Two-dimensional H in a harmonic well: finding a lower bound with a short, complete proof

An electron moves in the xz plane at distance r from a charge 1 fixed at the origin, and at distance ρ from the z axis. A harmonic trap centred on the origin has frequency 2 along z and 0 across. E is the ground-state energy. In atomic units
  H = −∇²/2 + V, with V = 2z² − 1/r.
A large variational calculation gives a computed E, which guides the searches but is not used in the proofs. The task is to prove a lower bound without a basis set, and to find an upper bound.

The configurations are 0 ≤ ρ ≤ r, and V = −1/r + 2r² − 2ρ². The lowest state is unique and has no nodes, so it is a function of r and ρ². With Δ = ∇², off the axis,
  |∇r|² = 1, |∇ρ|² = 1, ∇r·∇ρ = ρ/r, Δr = 1/r, Δρ = 0.

The local energy of φ = exp(−S) is
  W = Hφ/φ = V + ΔS/2 − |∇S|²/2.
For any state ψ of this form, integration by parts gives ⟨ψ|H − W|ψ⟩ = ∫|∇ψ − ψ∇φ/φ|²/2 ≥ 0, so E ≥ inf W (Barta's inequality). Here S must be finite inside the region. It may have cusps, but no kink across a line, which would add a delta function to W. To be checked by hand, the proof must be short, so allow at most 20 terms in the numerator of W minus a constant, as one fraction in r and ρ. Limits are for ε → 0⁺. Proved bounds are rounded outwards, the window comes from the printed bounds, and its percentage is rounded up.

A beam search adds simple terms to S one at a time, within that limit, with constants sized from the variational calculation. At each step it keeps up to three forms of S, judged by their gap to the computed E and the length of the numerator, and in all it tries about 110. The steps below retrace the winning form, and show in hindsight that all but the last fall short of the final bound. Each new term is compared with others that are picked afterwards, from those that do clearly worse, or from the best few of those that are too long for the search.

Start with S = αr, for which
  W = (α − 2)/(2r) − α²/2 + 2r² − 2ρ².
A search over simple configurations finds a few that bound inf W from above.
  At r = ε, ρ = ε (at the origin, perpendicular to the axis), εW tends to C₁ = α/2 − 1, which must not be negative.
  At r = 1/ε, ρ = 1/ε (far away, perpendicular to the axis), W tends to W₁ = −α²/2.
So inf W ≤ W₁ + 4C₁ = −α²/2 + 2α − 4 = −2 − (α − 2)²/2. Whatever the coefficients, that is at most −2.

Some candidates for a term βf, with all the coefficients optimized (computed):
  f | terms in the numerator | best β | inf W
  ρ⁴/r² | 9 | no gain (meaning under about 1% of what is left to gain)
  r²ρ²/(0.3 + r²) | 22 | no gain
  ρ²/(1 + r) | 16 | −0.095 | −1.975
  ln(0.2 + r² − ρ²) | 16 | 0.023 | −1.925
  r² − ρ² | 6 | 0.23 | −1.882
Another candidate within the limit, r(r² − ρ²)/(0.2 + r), does better at this step. But the winning form has f = r² − ρ², for which Δf = 2, so that S = αr + β(r² − ρ²) and
  W = (α − 2)/(2r) + β + 2r² − 2(β² + 1)ρ² − (α + 2βr)²/2 + 2βρ²(α + 2βr)/r.
A search over simple configurations finds a few that bound inf W from above.
  At r = 0.2, ρ = 0 (along the axis), W is W₁ = −α²/2 − 2αβ/5 − 2β²/25 + 5α/2 + β − 123/25.
  At r = 0.4, ρ = 0.2 (at 30° to the axis), W is W₂ = −α²/2 − 3αβ/5 − 6β²/25 + 5α/4 + β − 113/50.
So inf W ≤ 2W₁/3 + W₂/3 = −α²/2 − 7αβ/15 − 2β²/15 + 25α/12 + β − 121/30 = −2449/1320 − (60α + 28β − 125)²/7200 − (44β − 25)²/79200. Whatever the coefficients, that is at most −1.85.

Some candidates for a term γf, with all the coefficients optimized (computed):
  f | terms in the numerator | best γ | inf W
  (r² − ρ²)/(1 + r) | 17 | −0.47 | −1.769
  ρ⁴/r² | 12 | no gain
  ρ²/(0.2 + r) | 17 | 0.053 | −1.810
  ρ²/(1 + r)² | 22 | 0.16 | −1.815
  (r² − ρ²)²/(1 + r)² | 30 | 0.71 | −1.815
The winning form has f = (r² − ρ²)/(1 + r), for which Δf = 2/(1 + r) − 5r/(1 + r)² + 5ρ²/(r(1 + r)²) + 2r²/(1 + r)³ − 2ρ²/(1 + r)³, so that S = αr + β(r² − ρ²) + γ(r² − ρ²)/(1 + r) and
  W = (α − 2)/(2r) + β + 2r² − 2ρ² + γ/(1 + r) − γ(r² − ρ²)/(2r(1 + r)²) − 2γr/(1 + r)² + 2γρ²/(r(1 + r)²) + γ(r² − ρ²)/(1 + r)³ − (α + 2βr + 2γr/(1 + r) − γ(r² − ρ²)/(1 + r)²)²/2 − (−2βρ − 2γρ/(1 + r))²/2 − ρ(α + 2βr + 2γr/(1 + r) − γ(r² − ρ²)/(1 + r)²)(−2βρ − 2γρ/(1 + r))/r.
A search over simple configurations finds a few that bound inf W from above.
  At r = ε, ρ = ε (at the origin, perpendicular to the axis), εW tends to C₁ = α/2 − 1, which must not be negative.
  At r = 0.2, ρ = 0.2 (perpendicular to the axis), W is W₁ = −α²/2 + 5α/2 + β + 5γ/6 − 5.
  At r = 0.2, ρ = 0 (along the axis), W is W₂ = −α²/2 − 2αβ/5 − 11αγ/36 − 2β²/25 − 11βγ/90 − 121γ²/2592 + 5α/2 + β + 55γ/108 − 123/25.
  At r = 0.6, ρ = 0.2 (at 19° to the axis), W is W₃ = −α²/2 − 16αβ/15 − 13αγ/24 − 16β²/25 − 2βγ/3 − 67γ²/384 + 5α/6 + β + 35γ/192 − 77/75.
So inf W ≤ 7W₁/15 + 7W₂/30 + 3W₃/10 + C₁/3 = −α²/2 − 31αβ/75 − 101αγ/432 − 79β²/375 − 617βγ/2700 − 19669γ²/311040 + 13α/6 + β + 5831γ/10368 − 1546/375, which is concave. Whatever the coefficients, that is at most −1.753.

Some candidates for a term δf, with all the coefficients optimized (computed):
  f | terms in the numerator | best δ | inf W
  ρ²/(1 + r) | 17 | 0.077 | −1.746
  ln(1 + r) | 17 | −0.14 | −1.742
  r²/(1 + r) | 17 | 0.077 | −1.746
  (r² − ρ²)/(1 + r)² | 23 | 0.37 | −1.756
The winning form has f = ln(1 + r), for which Δf = 1/(r(1 + r)) − 1/(1 + r)², so that S = αr + β(r² − ρ²) + γ(r² − ρ²)/(1 + r) + δ ln(1 + r).
The optimum has α ≈ 2.14, β ≈ 0.591, γ ≈ −0.472 and δ ≈ −0.143. To leave room to round the coefficients, aim for E ≥ −1.744. No short proof of that is found, so settle for E ≥ −1.75.

Round the coefficients to fractions one at a time, optimizing the rest again. Repeat with larger denominators, and keep the shortest proof found. With S = 107r/50 + 3(r² − ρ²)/5 − 12(r² − ρ²)/(25(1 + r)) − 7 ln(1 + r)/50,
  ∂S/∂r = 107/50 + 6r/5 − 7/(50(1 + r)) − 24r/(25(1 + r)) + 12(r² − ρ²)/(25(1 + r)²) = (100 + 219r + 203r² − 24ρ² + 60r³)/(50(1 + r)²)
  ∂S/∂ρ = 24ρ/(25(1 + r)) − 6ρ/5 = −6ρ(1 + 5r)/(25(1 + r))
  ΔS = (100 + 326r + 525r² − 120ρ² + 311r³ − 72rρ² + 60r⁴)/(50r(1 + r)³)
Multiply W + 1.75 by D = 5000r(1 + r)⁴, which is positive, one part at a time:
  D(V + 1.75) = −5000 − 11250r + 5000r² + 42500r³ − 10000rρ² + 70000r⁴ − 40000r²ρ² + 68750r⁵ − 60000r³ρ² + 40000r⁶ − 40000r⁴ρ² + 10000r⁷ − 10000r⁵ρ²
  DΔS/2 = 5000 + 21300r + 42550r² − 6000ρ² + 41800r³ − 9600rρ² + 18550r⁴ − 3600r²ρ² + 3000r⁵
  D|∇S|²/2 = r(100 + 219r + 203r² − 24ρ² + 60r³)² − 24ρ²(1 + 5r)(1 + r)(100 + 219r + 203r² − 24ρ² + 60r³) + 144rρ²(1 + 5r)²(1 + r)²
    = 10000r + 43800r² − 2400ρ² + 88561r³ − 24312rρ² + 100914r⁴ − 57192r²ρ² + 576ρ⁴ + 67489r⁵ − 60072r³ρ² + 4032rρ⁴ + 24360r⁶ − 27240r⁴ρ² + 2880r²ρ⁴ + 3600r⁷ − 3600r⁵ρ²
  N = D(W + 1.75) = 50r + 3750r² − 3600ρ² − 4261r³ + 4712rρ² − 12364r⁴ + 13592r²ρ² − 576ρ⁴ + 4261r⁵ + 72r³ρ² − 4032rρ⁴ + 15640r⁶ − 12760r⁴ρ² − 2880r²ρ⁴ + 6400r⁷ − 6400r⁵ρ²
W is lowest near r = 0.56, ρ = 0, so try simple squares, including some that are small there, along with factors that can't be negative in any configuration, and choose among them by linear programming:
  N = 2260(1 − 3r²)²(r² − ρ²) + (165 + 98r + 160r³)(3 − 5r)²(r² − ρ²) + 33r(1 − 3r²)² + 2(288ρ² + 35r³ + 2016rρ² + 50r⁴ + 1440r²ρ² + 1200r⁵)(r² − ρ²) + 17r + 5r² + 145ρ² + 5r³ + 644rρ² + 11r⁴ + 641r²ρ² + 4r⁵
In the final forms, every term is a product of squares and of factors that are nonnegative in the allowed ranges, so W ≥ −1.75 everywhere, and E ≥ −1.75.

For an upper bound, try ψ = P exp(−S), with S = αr and P a polynomial. With the parameters optimized (computed), a constant polynomial gives −1.6725.
For one more term in it, eight candidates are tried. The best, and a few of those that do clearly worse, would give:
  rρ²: −1.6725
  r² − ρ²: −1.7104
  ρ⁴: −1.6726
  r⁴: −1.6832
Keep r² − ρ².
The other seven are tried for the next term, and are listed in the same way:
  ρ⁴: −1.7104
  r: −1.7147
  r⁴: −1.7115
Keep r.

Take S = 5r/2 and P = 9 − 4(r² − ρ²) + 5r. By the variational principle E ≤ ⟨WP² + |∇P|²/2⟩/⟨P²⟩, where ⟨X⟩ is the mean of X with weight exp(−2S). Here
  W = V + ΔS/2 − |∇S|²/2 = 1/(4r) − 25/8 + 2r² − 2ρ²
  P² = 81 + 90r − 47r² + 72ρ² − 40r³ + 40rρ² + 16r⁴ − 32r²ρ² + 16ρ⁴
  |∇P|²/2 = 25/2 − 40r + 40ρ²/r + 32r² − 32ρ²
Averaged over directions, ρ² → r²/2, ρ⁴ → 3r⁴/8 and ρ⁶ → 5r⁶/16. The radial integral has the weight r, with r from 0 to ∞. Every integrand is then a polynomial times an exponential, and ∫rⁿ exp(−kr) = n!/kⁿ⁺¹.
With the exact means, ⟨P²⟩ ≈ 111.672 and ⟨WP² + |∇P|²/2⟩ ≈ −191.431, which proves E ≤ −1.7142.

Together, −1.75 ≤ E ≤ −1.7142, a window of 0.0358. The continuum starts at 1, so the state is bound, and the window is at most 1.4% of its binding energy.